Bounds on the lowest ²A₁ and ⁴B₂ levels of BeHe₂⁵⁺ (equilateral triangle, R = 0.6 bohr)

Three electrons move in the continuum around fixed nuclei: Be, He(1) and He(2) form an equilateral triangle of side R, where R = 0.6. In atomic units Ĥ = h₁ + h₂ + h₃ + 1/r₁₂ + 1/r₁₃ + 1/r₂₃, with h = −∇²/2 − 4/r_Be − 2/r_He(1) − 2/r_He(2). Energies omit the nuclear repulsion, 4/0.6 + 2·8/0.6 ≈ 33.333. The point group is C2v, with Be at (0, 0, 0.26), He(1) at (0, 0.30, −0.26) and He(2) at (0, −0.30, −0.26). In each of the sectors ²A₁ (totally symmetric) and ⁴B₂ (transforming like y), the levels are E₀ ≤ E₁ ≤ …, with each multiplet counted once. Enclose E₀.

Bounds are rounded outwards (lower ones and ρ down, upper ones up). Percentage gaps come from the printed numbers.

The simplest bound unites the centres. With the hydrogen-like g_A = −∇²/2 − 8/r_A, h = (1/2)g_Be + (1/4)g_He(1) + (1/4)g_He(2), so dropping the repulsion and filling each g's shells gives at least −72 for doublets (1s² 2s) and −48 for quartets (1s 2s 2p). The states of h below −1.51 are counted by the eigenvalues above 1 of its Birman–Schwinger kernel. Expanding that in 1950 Sturmians, with a bound on the rest, shows that eigenvalue number 31 is at most 0.94, so there are only 30: 13×a₁ + 7×b₂ + 7×b₁ + 3×a₂. Gaussian orbitals |i⟩ approximate those, and 4×a₁ + 2×b₂ + a₂ + 2×b₁ more allow for correlation. Bounds on their residuals prove h ≥ Σ eᵢ|i⟩⟨i| − 1.51(1 − P), where P projects on all 39. These are the main ones used below, with their radius about the centre of charge, their mean inverse distance from each kind of centre (which shows where they sit) and their e:

orbital | √⟨r²⟩ | ⟨1/r_Be⟩ | ⟨1/r_He(1)⟩ | e
1a₁ | 0.437 | 3.81 | 1.99 | −15.126
2a₁ | 0.669 | 2.15 | 2.06 | −8.714
1b₂ | 0.765 | 1.51 | 1.86 | −7.428
1b₁ | 0.869 | 1.44 | 1.30 | −6.371
3a₁ | 1.2 | 1.28 | 0.97 | −5.298
4a₁ | 1.5 | 0.94 | 0.97 | −3.789
2b₂ | 1.3 | 0.98 | 1.00 | −3.779
5a₁ | 1.6 | 0.88 | 0.84 | −3.554
1a₂ | 1.5 | 0.82 | 0.83 | −3.422
3b₂ | 1.8 | 0.74 | 0.80 | −3.319

Without repulsion a configuration has its bare energy, the sum of its e. Bazley's projection restores part of the repulsion: by Cauchy–Schwarz, 1/r₁₂ is at least the operator that is (Q r₁₂ Q)⁻¹ on a set Q of orbital pairs and 0 elsewhere. One use of it is to split Ĥ into pairs, as half the sum of hᵢ + hⱼ + 2/rᵢⱼ. Each term is then above −21.247 (³A₁) as a triplet and −25.982 (¹A₁) as a singlet. That gives (3/4)(−21.247 − 25.982) ≥ −35.422 for doublets, which have on average 3/2 pairs of each kind, and (3/2)(−21.247) ≥ −31.871 for quartets, whose three pairs are all triplets. With the three projected repulsions kept together, a state with an electron outside P is only known to lie above the other two electrons' bound plus that electron's −1.51. That is a ceiling on the bounds, at −28.046 − 1.51 = −29.556 for doublets and −22.519 − 1.51 = −24.029 for quartets. With all pairs in Q, the sectors with the lowest bounds are:

sector | lowest configuration | bare | configurations | E₀ ≥
²A₁ | (1a₁)² 2a₁ | −15.126 − 15.126 − 8.714 = −38.966 | 5306 | −33.915
²B₂ | (1a₁)² 1b₂ | −15.126 − 15.126 − 7.428 = −37.680 | 4938 | −32.887
²B₁ | (1a₁)² 1b₁ | −15.126 − 15.126 − 6.371 = −36.623 | 4938 | −32.041
²A₂ | (1a₁)² 1a₂ | −15.126 − 15.126 − 3.422 = −33.674 | 4578 | −30.036
⁴B₂ | 1a₁ 2a₁ 1b₂ | −15.126 − 8.714 − 7.428 = −31.268 | 2298 | −27.594
⁴B₁ | 1a₁ 2a₁ 1b₁ | −15.126 − 8.714 − 6.371 = −30.211 | 2298 | −26.689
⁴A₁ | 1a₁ 2a₁ 3a₁ | −15.126 − 8.714 − 5.298 = −29.138 | 2330 | −26.066
⁴A₂ | 1a₁ 1b₂ 1b₁ | −15.126 − 7.428 − 6.371 = −28.925 | 2213 | −25.517

The next bare energies in ²A₁ are (1a₁)² 3a₁ at −35.550, (1a₁)² 4a₁ at −34.041 and (1a₁)² 5a₁ at −33.806. The next bare energies in ⁴B₂ are 1a₁ 1b₂ 3a₁ at −27.852, 1a₁ 2a₁ 2b₂ at −27.619 and 1a₁ 2a₁ 3b₂ at −27.159. With Q limited to pairs of the lowest orbitals (25 s in all), the ceiling and the first two levels' bounds are:

orbitals | ²A₁ ceiling | E₀ ≥ | E₁ ≥ | ⁴B₂ ceiling | E₀ ≥ | E₁ ≥
2 | −29.841 | −34.483 | −33.630 | −24.164 | −30.083 | −27.854
3 | −29.827 | −34.466 | −33.616 | −24.164 | −27.925 | −26.724
4 | −29.819 | −34.458 | −33.608 | −24.164 | −27.925 | −26.724
6 | −29.766 | −34.345 | −31.815 | −24.128 | −27.874 | −26.398
9 | −29.762 | −34.315 | −31.801 | −24.119 | −27.844 | −25.929
13 | −29.755 | −34.304 | −31.785 | −24.117 | −27.806 | −25.079
30 | −29.731 | −34.254 | −31.714 | −24.103 | −27.771 | −25.023
34 | −29.719 | −34.201 | −31.699 | −24.088 | −27.717 | −25.006
39 | −29.556 | −33.915 | −31.460 | −24.029 | −27.594 | −24.891

For a normalized ψ of K symmetrized correlated Gaussians, λ = ⟨Ĥ⟩ is an upper bound and r = (Ĥ − λ)ψ is the residual. If λ < ρ ≤ E₁, then (Ĥ − E₀)(Ĥ − ρ) ≥ 0, which gives Temple's E₀ ≥ λ − ‖r‖²/(ρ − λ). Even with half its kinetic energy, h is certified to stay above −24. So with T the electrons' kinetic energy and any s > 0, Ĥ + c ≥ (T + s)/2 for c = 72 + s/2. Dividing the product by Ĥ + c discounts the residual's short wavelengths, and gives the weighted bound E₀ ≥ λ − μ(ρ + c)/(ρ − λ) for a certified μ ≥ 2⟨r|(T + s)⁻¹|r⟩. Both norms are rounded up far enough to cover the rounding of λ.

²A₁ has ρ = −31.46, s = 20 and c = 82:

K | λ | ‖r‖² | μ | Temple's bound | weighted bound | seconds
2 | −32.527 | 153 | 1.23 | −176.0 | −90.788 | 0.1
4 | −33.051 | 107 | 0.730 | −100.4 | −56.241 | 0.3
8 | −33.418 | 98.7 | 0.400 | −83.9 | −43.743 | 0.8
16 | −33.563 | 62.1 | 0.151 | −63.1 | −37.192 | 2.0
32 | −33.633 | 37.7 | 0.0525 | −51.0 | −34.855 | 5.6
64 | −33.654 | 22.1 | 0.0147 | −43.8 | −33.993 | 18
128 | −33.6590 | 10.7 | 0.00341 | −38.53 | −33.7374 | 73

In the last row ρ − λ = 2.1990, so the weighted bound subtracts 0.00341·50.54/2.1990 ≤ 0.0784.

⁴B₂ has ρ = −24.891, s = 20 and c = 82:

K | λ | ‖r‖² | μ | Temple's bound | weighted bound | seconds
4 | −26.998 | 98.5 | 0.721 | −73.8 | −46.541 | 0.4
8 | −27.320 | 64.6 | 0.299 | −54.0 | −34.350 | 0.8
16 | −27.448 | 43.3 | 0.127 | −44.4 | −30.285 | 2.5
32 | −27.502 | 27.2 | 0.0459 | −38.0 | −28.506 | 6.7
64 | −27.520 | 16.8 | 0.0138 | −33.92 | −27.820 | 19
128 | −27.5261 | 8.65 | 0.00313 | −30.81 | −27.5940 | 72
256 | −27.5272 | 3.93 | 0.000732 | −29.02 | −27.5431 | 280

In the last row ρ − λ = 2.6362, so the weighted bound subtracts 0.000732·57.109/2.6362 ≤ 0.0159.

Here are the lower bounds together. In brackets is each one's gap to the best upper bound, relative to the ionization energy (the ion's ground energy, from a separate trial function, less this level's upper bound: −27.886 + 33.659 = 5.773 for ²A₁) and the mean electron repulsion (3.579 for ⁴B₂).

method | ²A₁ | ⁴B₂
united centres | −72 (664%) | −48 (572%)
bare | −38.966 (92%) | −31.268 (105%)
pairs | −35.422 (31%) | −31.871 (121%)
Bazley, 39 orbitals | −33.915 (4.4%) | −27.594 (1.9%)
Temple | −38.53 (84%) | −29.02 (42%)
weighted | −33.7374 (1.4%) | −27.5431 (0.44%)
E₀ ∈ | [−33.7374, −33.6590] | [−27.5431, −27.5272]

⁴B₂ − ²A₁ is in [6.1159, 6.2102], and the first row whose bound on ⁴B₂ proves that order is "bare". Adding at least 33.333 for the centres puts ²A₁ above −0.405, at least 15.192 above separated ground-state Be²⁺ + He⁺ + He²⁺ (at most −(4 − 5/16)² − 2 ≤ −15.597, by a screened 1s² trial function). Adding at least 33.333 for the centres puts ⁴B₂ above 5.789, at least 17.789 above separated ground-state Be³⁺ + He⁺ + He⁺ (−8 − 2 − 2 = −12). The lowest doublet is ²A₁, as the same methods give ²B₂ ≥ −32.887, ²B₁ ≥ −32.041 and ²A₂ ≥ −30.036. The lowest quartet is ⁴B₂, as the same methods give ⁴B₁ ≥ −26.689, ⁴A₁ ≥ −26.066 and ⁴A₂ ≥ −25.517. The last trial functions have these means, which are not bounds (Σ runs over the electrons or their pairs, and equivalent centres are averaged):

state | kinetic energy | r₁₂ | Σ1/rᵢⱼ | Σ1/r_Be | Σ1/r_He(1)
²A₁ | 20.730 | 0.791 | 5.002 | 9.029 | 5.819
⁴B₂ | 19.890 | 0.982 | 3.579 | 7.132 | 5.617